Is there a bond in the 1sσ state of OHe⁹⁺?

An electron in ℝ³ has H = −½Δ − 8/r_A − 2/r_B in atomic units, with A and B fixed R apart. In ξ = (r_A+r_B)/R and η = (r_B−r_A)/R, the level that becomes 1s in the united atom, 1sσ, has axial angular momentum m = 0, no node in ξ and no node in η. With its energy E(R), does W = E + 16/R have a well, or dip under its limit at infinite R?

Bounds are rounded outwards (lower ones down, upper ones up), with R²E rounded down and distances after "good to" up. The percentage and the limit on t come from the printed numbers, and are rounded down.

At large R, 1sσ becomes A's n = 1 parabolic state with n₁ = 0, n₂ = 0, at −32. There W ≈ −32 + 14/R (uncertified), which repels at long range through the charges 2 and 7 of the fragments.

With E = −2p²/R², 2r_Ar_B(H−E) is the sum of X = −∂(ξ²−1)∂ + p²(ξ²−1) − 10Rξ on ξ > 1 and Y = −∂(1−η²)∂ + p²(1−η²) − 6Rη on |η| < 1. X's lowest eigenvalue α and Y's lowest β grow with p and cancel at the level, so 1sσ lies above a trial energy exactly when α + β > 0 there. On Laguerre and Legendre series, X and Y are diagonal plus a sum of squares. Dropping the squares beyond a cut gives exact floors under α and β, and zeroing the coefficients beyond it gives ceilings. At R = 4, cuts at N Laguerre and L Legendre terms give:
N | L | W ≥ | W ≤ | above −32?
2 | 4 | −95.23 | −14.56 | undecided
2 | 6 | −65.27 | −22.35 | undecided
2 | 8 | −39.29 | −26.70 | undecided
2 | 10 | −30.00 | −28.19 | yes
2 | 12 | −28.65 | −28.46 | yes
2 | 14 | −28.52 | −28.49 | yes

By the virial theorem the product RE falls as R grows, with slope −⟨−½Δ⟩. So a floor under E at R keeps W ≥ −32 inwards as far as (RE + 16)/(−32). From R = 4:
E(4) ≥ −32.6, so RW ≥ 4×(−32.6) + 16 = −114.4, good to 3.58.
E(3.58) ≥ −32.6, so RW ≥ 3.58×(−32.6) + 16 = −100.708, good to 3.15.
E(3.15) ≥ −32.7, so RW ≥ 3.15×(−32.7) + 16 = −87.005, good to 2.72.
E(2.72) ≥ −32.8, so RW ≥ 2.72×(−32.8) + 16 = −73.216, good to 2.29.
E(2.29) ≥ −32.9, so RW ≥ 2.29×(−32.9) + 16 = −59.341, good to 1.86.
E(1.86) ≥ −33.1, so RW ≥ 1.86×(−33.1) + 16 = −45.566, good to 1.43.
E(1.43) ≥ −33.4, so RW ≥ 1.43×(−33.4) + 16 = −31.762, good to 1.
E(1) ≥ −34.1, so RW ≥ 1×(−34.1) + 16 = −18.1, good to 0.57.
E(0.57) ≥ −35.6, so RW ≥ 0.57×(−35.6) + 16 = −4.292, good to 0.14.
E(0.14) ≥ −43.8, so RW ≥ 0.14×(−43.8) + 16 = 9.868, which isn't negative.
These 10 steps (40 ms) prove W ≥ −32 for all R ≤ 4. They exclude neither a well above −32 nor one beyond 4. The 14/R alone would allow steps of 14/32 ≈ 0.438; the first is 0.42, and the shortest but the last 0.42.

As the lowest level of its symmetry, 1sσ also has a concave R²E, since in lengths scaled by R it is the minimum of expectation values that are linear in R. So its chords are floors, and 5 of them (with coefficients shown rounded) do the same work:
0 to 0.2: R²E from 0 to −1.66, so W ≥ 7.7/R ≥ 38.500
0.2 to 0.5: R²E from −1.66 to −9.01, so W ≥ 3.24/R² − 8.5/R ≥ −4.040
0.5 to 1: R²E from −9.01 to −34.01, so W ≥ 15.99/R² − 34/R ≥ −18.074
1 to 2: R²E from −34.01 to −132.01, so W ≥ 63.99/R² − 82/R ≥ −26.270
2 to 4: R²E from −132.01 to −520.01, so W ≥ 255.99/R² − 178/R ≥ −30.943

At R = 4, E ≤ −32.500 lies at least 0.5 under −32, which is at least 12.5% of the repulsion 16/4. Multiplying both charges by t and dividing R by t multiplies E by t² and the repulsion by t³, so 1sσ would dip under its limit for t < 0.125.